Exactly solvable pieces for the spin-1/2 Heisenberg model on a 2/7-depleted square lattice, J = (−1, 1/4, 2/3, 1)

Spins 1/2 sit on an infinite square lattice with 2/7 of its sites removed. Its 2D cell has five sites (A1, A2, B1, B2, C), and C(0,1) is C shifted by (0,1) cells. Each cell's seven bonds form four symmetry classes:
class 1, J₁ = −1: A1–C, A2–C(0,1) (making three-site paths)
class 2, J₂ = 1/4: A1–B2, A2–B1 (making dimers)
class 3, J₃ = 2/3: A1–B1, A2–B2 (making dimers)
class 4, J₄ = 1: B1–B2(1,0) (making dimers)
H = Σ J Sᵢ·Sⱼ counts each bond once, with ħ = 1. Bound the ground-state energy per site, e.

Decimal bounds are rounded outwards (lower ones down, upper ones up). Gaps and percentages come from the printed numbers.

Let cₖ be the mean of ⟨S·S⟩ over class k. The classes have 2/5, 2/5, 2/5 and 1/5 bonds per site, so e = −(2/5)c₁ + (1/10)c₂ + (4/15)c₃ + (1/5)c₄. An operator inequality on a small piece, averaged over its symmetry copies, constrains c₁, c₂, c₃ and c₄ in any state. Minimizing e under such constraints gives a lower bound. A piece's sites are numbered as listed, and a sum of spins shares its letter with its quantum number.

Single bonds allow −3/4 ≤ c₁, c₂, c₃, c₄ ≤ 1/4, so e ≥ −21/40, with the optimum c = (1/4, −3/4, −3/4, −3/4).

Stars.
(a) On the two-arm star {A1, B1, B2}, K = S₂+S₃ and T = S₁+K give S₁·K = (1/2)T(T+1) − (1/2)K(K+1) − 3/8, with minimum −1 at (K, T) = (1, 1/2) (next 0 at (0, 1/2), then 1/2 at (1, 3/2)). Its bonds 1–3 (class 2) and 1–2 (class 3) give c₂ + c₃ ≥ −1, which the last optimum's −3/2 violates.
(b) The two-arm star {B1, A1, B2(1,0)} has the levels of (a). Its bonds 1–2 (class 3) and 1–3 (class 4) give c₃ + c₄ ≥ −1, which the last optimum's −3/2 violates.
(c) On the three-arm star {B1, A1, A2, B2(1,0)}, K = S₂+S₃+S₄ and T = S₁+K give S₁·K = (1/2)T(T+1) − (1/2)K(K+1) − 3/8, with minimum −5/4 at (K, T) = (3/2, 1) (next −3/4 at (1/2, 0), then 1/4 at (1/2, 1)). Its bonds 1–3 (class 2), 1–2 (class 3) and 1–4 (class 4) give c₂ + c₃ + c₄ ≥ −5/4, which the last optimum's −9/4 violates.
By c₁ ≤ 1/4, (a), (b) and (c), e = (2/5)(−c₁) + (1/15)(c₂ + c₃) + (1/6)(c₃ + c₄) + (1/30)(c₂ + c₃ + c₄) ≥ −1/10 − 1/15 − 1/6 − 1/24 = −3/8, now at c = (1/4, −1/4, −3/4, −1/4).

Complete multipartite pieces.
(d) On the square {A1, A2, B1, B2} (opposite corners first), K = S₁+S₂, L = S₃+S₄ and T = K+L give K·L = (1/2)T(T+1) − (1/2)L(L+1) − (1/2)K(K+1), with minimum −2 at (K, L, T) = (1, 1, 0) (next −1 at (1, 1, 1)). Its bonds 1–4, 2–3 (class 2) and 1–3, 2–4 (class 3) give 2c₂ + 2c₃ ≥ −2, which the last optimum's −2 just meets.
They gain nothing, as c = (1/4, −1/4, −3/4, −1/4) still satisfies the one inequality kept for these pieces.

Trial states give upper bounds.
Put B1 and B2 down and A1, A2 and C up, reversing with each step along the first axis. Then 0 of 2, 2 of 2, 2 of 2 and 1 of 1 bonds are antiparallel, so c = (1/4, −1/4, −1/4, −1/4) and e ≤ −29/120 < −0.2416.
On each antiparallel bond of class 3 or 4, with i up and j down, now apply exp(−2iθ SˣᵢSʸⱼ), and write s = sin θ, u = cos θ. These gates commute, and a partner of spin S shortens a site's mean spin by u^(2S). Summing 2S over a site's partners gives m = 1 (A1, A2), 2 (B1, B2) and 0 (C). With g = uᵐ⁻¹, a gated bond's ⟨S·S⟩ is multiplied by gᵢgⱼ + s(gᵢ + gⱼ), and any other's by u^(2S) for each partner that its ends don't share:
  c₁ = (1/4)u
  c₂ = −(1/4)u³
  c₃ = −(1/4)u − (1/4)s − (1/4)su
  c₄ = −(1/4)u² − (1/2)su
At s = 0.48, c ≈ (0.2193, −0.1688, −0.4446, −0.4029) and e ≤ −0.3037.
Or isolate the two-arm star {C, A1, A2(0,−1)} and the bond {B1, B2(1,0)}, repeated in every cell. Rotation-averaged ground states make all other bonds vanish. On {C, A1, A2(0,−1)}, K = S₂+S₃ and T = S₁+K give −S₁·K = −(1/2)T(T+1) + (1/2)K(K+1) + 3/8, with minimum −1/2 at (K, T) = (1, 3/2). So e ≤ (−1/2 − 3/4)/5 = −1/4 = −0.25.

Each row keeps the pieces above it, except in the last column. Gaps run from the exact fractions above to the −0.3037 of the gated state, relative to its magnitude.
pieces added | inequalities kept for these pieces (the strongest for each left side) | e ≥ | gap | e ≥ from these and single bonds
single bonds | 8 | −0.5250 | 73% | −0.5250
stars | 8 | −0.3750 | 23% | −0.3750
complete multipartite pieces | 1 | −0.3750 | 23% | −0.4750
The last column also rests on:
  for complete multipartite pieces, e = (2/5)(−c₁) + (1/6)c₃ + (1/5)c₄ + (1/20)(2c₂ + 2c₃) ≥ −1/10 − 1/8 − 3/20 − 1/10 = −19/40
Of the inequalities kept in all rows together, five aren't printed above, as no bound in the table needs them.

So −0.3750 ≤ e ≤ −0.3037. The gated state leaves slack 0.0307 in c₁ ≤ 1/4, 0.3866 in (a), 0.1525 in (b) and 0.2337 in (c). Multiplied by 2/5, 1/15, 1/6 and 1/30, that is 17%, 36%, 36% and 11% of the gap of 0.0713. With e ≤ −0.3037, the inequalities above force c₁ ≥ 0.071; c₂ ≥ −0.678; c₃ ≤ −0.022; c₄ ≤ 0.107.

Varying J₄ alone needs no new inequality. The bound is then a broken line:
J₄ | optimal c | e ≥
0 to 4/3 | (1/4, −1/4, −3/4, −1/4) | −13/40 − (1/20)J₄
4/3 to 2 | (1/4, −1/4, −1/4, −3/4) | −23/120 − (3/20)J₄